Building Bazley's bound for ¹Σ⁺, ³Σ⁺ and ³Π in BHeH⁶⁺ (line with spacings R and 3R/2, R = 1 bohr)

Two electrons move in the continuum around fixed nuclei: He, H and B lie on a line in that order, with spacings R and 3R/2, where R = 1. In atomic units Ĥ = h₁ + h₂ + 1/r₁₂, with h = −∇²/2 − 2/r_He − 1/r_H − 5/r_B. Energies omit the nuclear repulsion, 2/1 + 5/1.5 + 10/2.5 ≈ 9.333. The point group is C∞v, of whose rotations about the z axis only multiples of 45° are used to sort the states. In each of the sectors ¹Σ⁺ (totally symmetric), ³Σ⁺ and ³Π (transforming like x), the levels are E₀ ≤ E₁ ≤ …, with each multiplet counted once. Which configurations carry the lower bound on E₀?

Bounds are rounded outwards (lower ones down, upper ones up). Gaps and percentages come from the printed numbers.

The states of h below −2.07 are counted by the eigenvalues above 1 of its Birman–Schwinger kernel. Expanding that in 1518 Sturmians, with a bound on the rest, shows that eigenvalue number 19 is at most 0.95, so there are only 18: 8×σ + 4×π + δ. Gaussian orbitals |i⟩ approximate those, and 7×σ + 3×π + δ more, marked °, allow for correlation. Bounds on their residuals prove h ≥ Σ eᵢ|i⟩⟨i| − 2.07(1 − P), where P projects on all 33. These are the main ones used below, with their radius about the centre of charge, their mean inverse distance from each kind of centre (which shows where they sit) and their e:

orbital | √⟨r²⟩ | ⟨1/r_He⟩ | ⟨1/r_H⟩ | ⟨1/r_B⟩ | e
1σ | 0.878 | 0.40 | 0.67 | 5.00 | −13.971
2σ | 1.18 | 1.13 | 1.46 | 0.81 | −5.601
3σ | 1.48 | 1.50 | 0.95 | 0.86 | −4.702
1π | 1.26 | 0.41 | 0.65 | 1.26 | −4.541
4σ | 1.7 | 0.33 | 0.48 | 1.30 | −4.244
2π | 1.7 | 0.67 | 0.78 | 0.61 | −3.123
6σ | 2.1 | 0.61 | 0.61 | 0.61 | −2.678
3π | 2.5 | 0.32 | 0.43 | 0.60 | −2.361
4π | 2.3 | 0.60 | 0.55 | 0.52 | −2.186
8σ | 3.0 | 0.26 | 0.33 | 0.61 | −2.179
5π° | 2.1 | 0.35 | 0.50 | 1.00 | −1.166
10σ° | 1.9 | 0.58 | 1.19 | 0.86 | −1.122
11σ° | 2.3 | 0.38 | 0.71 | 0.99 | −0.754
7π° | 1.1 | 0.41 | 0.68 | 3.19 | 4.015
14σ° | 1.0 | 0.51 | 0.82 | 3.44 | 4.480
15σ° | 1.1 | 0.39 | 0.64 | 7.48 | 9.024

Without repulsion a configuration has its bare energy, the sum of its e. A state with an electron outside P is only known to lie above −13.971 − 2.07 = −16.041, a ceiling on every bound from these orbitals. Bazley's projection restores part of the repulsion: by Cauchy–Schwarz, 1/r₁₂ is at least the operator that is (Q r₁₂ Q)⁻¹ on a set Q of configurations and 0 elsewhere, so that replacement lowers every level. A bound is set either by an eigenvalue of the matrix inside Q or by something left outside. Q starts from the lowest configuration. Each later step adds the lowest one outside if that holds the bound down, and otherwise the one that gains most at that step. The first few give a certificate: with their bare energies D on a diagonal and a rounded matrix M ≥ Q r₁₂ Q, completing squares in D + M⁻¹ − x leaves as many negative ones as there are eigenvalues below x. That is done with the exact M⁻¹ and shown rounded, without terms under 0.0005, and rounding M and x can leave it a little below the table's row for the same configurations. The conclusions use each table's last row, and not these short certificates.

¹Σ⁺ has 15·16/2 (σ⊗σ) + 7·8/2 (π⊗π) + 2·3/2 (δ⊗δ) = 151 configurations. From above, 128 correlated Gaussians give −24.9706, which leaves 2.9714 to recover from bare (1σ)².

added to Q | its bare energy | bound set by | E₀ ≥ | recovered
(1σ)² | −13.971 − 13.971 = −27.942 | Q's matrix | −25.658 | 76.9%
1σ 15σ° | −13.971 + 9.024 = −4.947 | Q's matrix | −25.608 | 78.5%
1σ 4σ | −13.971 − 4.244 = −18.215 | Q's matrix | −25.552 | 80.4%
1σ 11σ° | −13.971 − 0.754 = −14.725 | Q's matrix | −25.525 | 81.3%
1σ 8σ | −13.971 − 2.179 = −16.150 | Q's matrix | −25.486 | 82.7%
1σ 10σ° | −13.971 − 1.122 = −15.093 | Q's matrix | −25.463 | 83.4%
1σ 6σ | −13.971 − 2.678 = −16.649 | Q's matrix | −25.447 | 84.0%
all 151 |  | Q's matrix | −25.188 | 92.7%

For the first three, with x = −25.559:

rows of M | rows of M⁻¹, to four decimals | diagonal of D + M⁻¹ − x
0.439  −0.073  −0.101 | 2.3972  0.3768  0.2461 | 0.0142
−0.073  0.520  −0.085 | 0.3768  2.0066  0.1873 | 22.6186
−0.101  −0.085  1.114 | 0.2461  0.1873  0.9343 | 8.2783

The quadratic form is about 22.619(v₂ + 0.017v₁ + 0.008v₃)² + 8.277(v₃ + 0.029v₁)² + 0.0008v₁². Outside Q nothing is below 1σ 2σ at −19.572, so E₀ ≥ −25.559, against the table's −25.552.

³Σ⁺ has 15·14/2 (σ⊗σ) + 7·6/2 (π⊗π) + 2·1/2 (δ⊗δ) = 127 configurations. From above, 256 correlated Gaussians give −18.9218, which leaves 0.6502 to recover from bare 1σ 2σ.

added to Q | its bare energy | bound set by | E₀ ≥ | recovered
1σ 2σ | −13.971 − 5.601 = −19.572 | Q's matrix | −18.972 | 92.3%
1σ 3σ | −13.971 − 4.702 = −18.673 | Q's matrix | −18.948 | 96.0%
1σ 6σ | −13.971 − 2.678 = −16.649 | Q's matrix | −18.944 | 96.6%
1σ 10σ° | −13.971 − 1.122 = −15.093 | Q's matrix | −18.941 | 97.0%
2σ 4σ | −5.601 − 4.244 = −9.845 | Q's matrix | −18.940 | 97.2%
2σ 14σ° | −5.601 + 4.480 = −1.121 | Q's matrix | −18.939 | 97.4%
1σ 14σ° | −13.971 + 4.480 = −9.491 | Q's matrix | −18.938 | 97.5%
all 127 |  | Q's matrix | −18.927 | 99.2%

For the first three, with x = −18.945:

rows of M | rows of M⁻¹, to four decimals | diagonal of D + M⁻¹ − x
1.666  −0.589  −0.150 | 0.6858  0.2250  0.0669 | 0.0588
−0.589  1.862  −0.223 | 0.2250  0.6172  0.0750 | 0.8892
−0.150  −0.223  2.286 | 0.0669  0.0750  0.4492 | 2.7452

The quadratic form is about 2.745(v₃ + 0.024v₁ + 0.027v₂)² + 0.887(v₂ + 0.252v₁)² + 0.0010v₁². Outside Q nothing is below 1σ 4σ at −18.215, so E₀ ≥ −18.945, against the table's −18.944.

³Π has 15·7 (σ⊗π) + 7·2 (π⊗δ) = 119 configurations. From above, 256 correlated Gaussians give −17.4542, which leaves 1.0578 to recover from bare 1σ 1π.

added to Q | its bare energy | bound set by | E₀ ≥ | recovered
1σ 1π | −13.971 − 4.541 = −18.512 | Q's matrix | −17.578 | 88.3%
1σ 3π | −13.971 − 2.361 = −16.332 | Q's matrix | −17.559 | 90.1%
1σ 5π° | −13.971 − 1.166 = −15.137 | Q's matrix | −17.538 | 92.1%
1σ 2π | −13.971 − 3.123 = −17.094 | Q's matrix | −17.526 | 93.2%
1σ 7π° | −13.971 + 4.015 = −9.956 | Q's matrix | −17.518 | 94.0%
1σ 4π | −13.971 − 2.186 = −16.157 | Q's matrix | −17.510 | 94.7%
1π 4σ | −4.541 − 4.244 = −8.785 | Q's matrix | −17.505 | 95.2%
all 119 |  | Q's matrix | −17.466 | 98.9%

For the first three, with x = −17.539:

rows of M | rows of M⁻¹, to four decimals | diagonal of D + M⁻¹ − x
1.071  −0.248  −0.172 | 0.9925  0.1512  0.1483 | 0.0195
−0.248  2.167  −0.549 | 0.1512  0.5253  0.1838 | 1.7323
−0.172  −0.549  1.711 | 0.1483  0.1838  0.6583 | 3.0603

The quadratic form is about 3.060(v₃ + 0.048v₁ + 0.060v₂)² + 1.721(v₂ + 0.083v₁)² + 0.0006v₁². Outside Q nothing is below 1σ 2π at −17.094, so E₀ ≥ −17.539, against the table's −17.538.

Taking out of the full Q every configuration with an orbital of one symmetry lowers the bounds by:

orbitals | ¹Σ⁺ | ³Σ⁺ | ³Π
σ | 2.754 (to bare (1σ)²) | 0.645 (to bare 1σ 2σ) | 1.046 (to bare 1σ 1π)
π | 0.082 | 0.003 | 1.046 (to bare 1σ 1π)
δ | 0.001 | under 0.001 | 0.010

The full bounds took 32 s. In the vector that attains each (uncertified), the slack comes from the projected repulsion and from replacing h by e. Those two parts reach from the unrounded bound up to that vector's own true energy, and so need not add up to the gap to the Gaussians' upper bound. That gap is also given relative to the ionization energy (the ion's ground energy, from a separate trial function, less this level's upper bound: −13.969 + 24.970 = 11.001 for ¹Σ⁺, −13.969 + 18.921 = 4.952 for ³Σ⁺, −13.969 + 17.454 = 3.485 for ³Π).

sector | leading weights | true − projected repulsion | ⟨h₁ + h₂⟩ − bare | gap
¹Σ⁺ | (1σ)² 0.992, 1σ 4σ 0.0023 | 2.8835 − 2.6610 = 0.2225 | 0.0104 | 0.2174 (2.0%)
³Σ⁺ | 1σ 2σ 0.927, 1σ 3σ 0.071, 1σ 6σ 0.00054 | 0.5788 − 0.5775 = 0.0013 | 0.0042 | 0.0052 (0.11%)
³Π | 1σ 1π 0.959, 1σ 2π 0.025, 1σ 3π 0.0094 | 0.9758 − 0.9676 = 0.0082 | 0.0059 | 0.0118 (0.34%)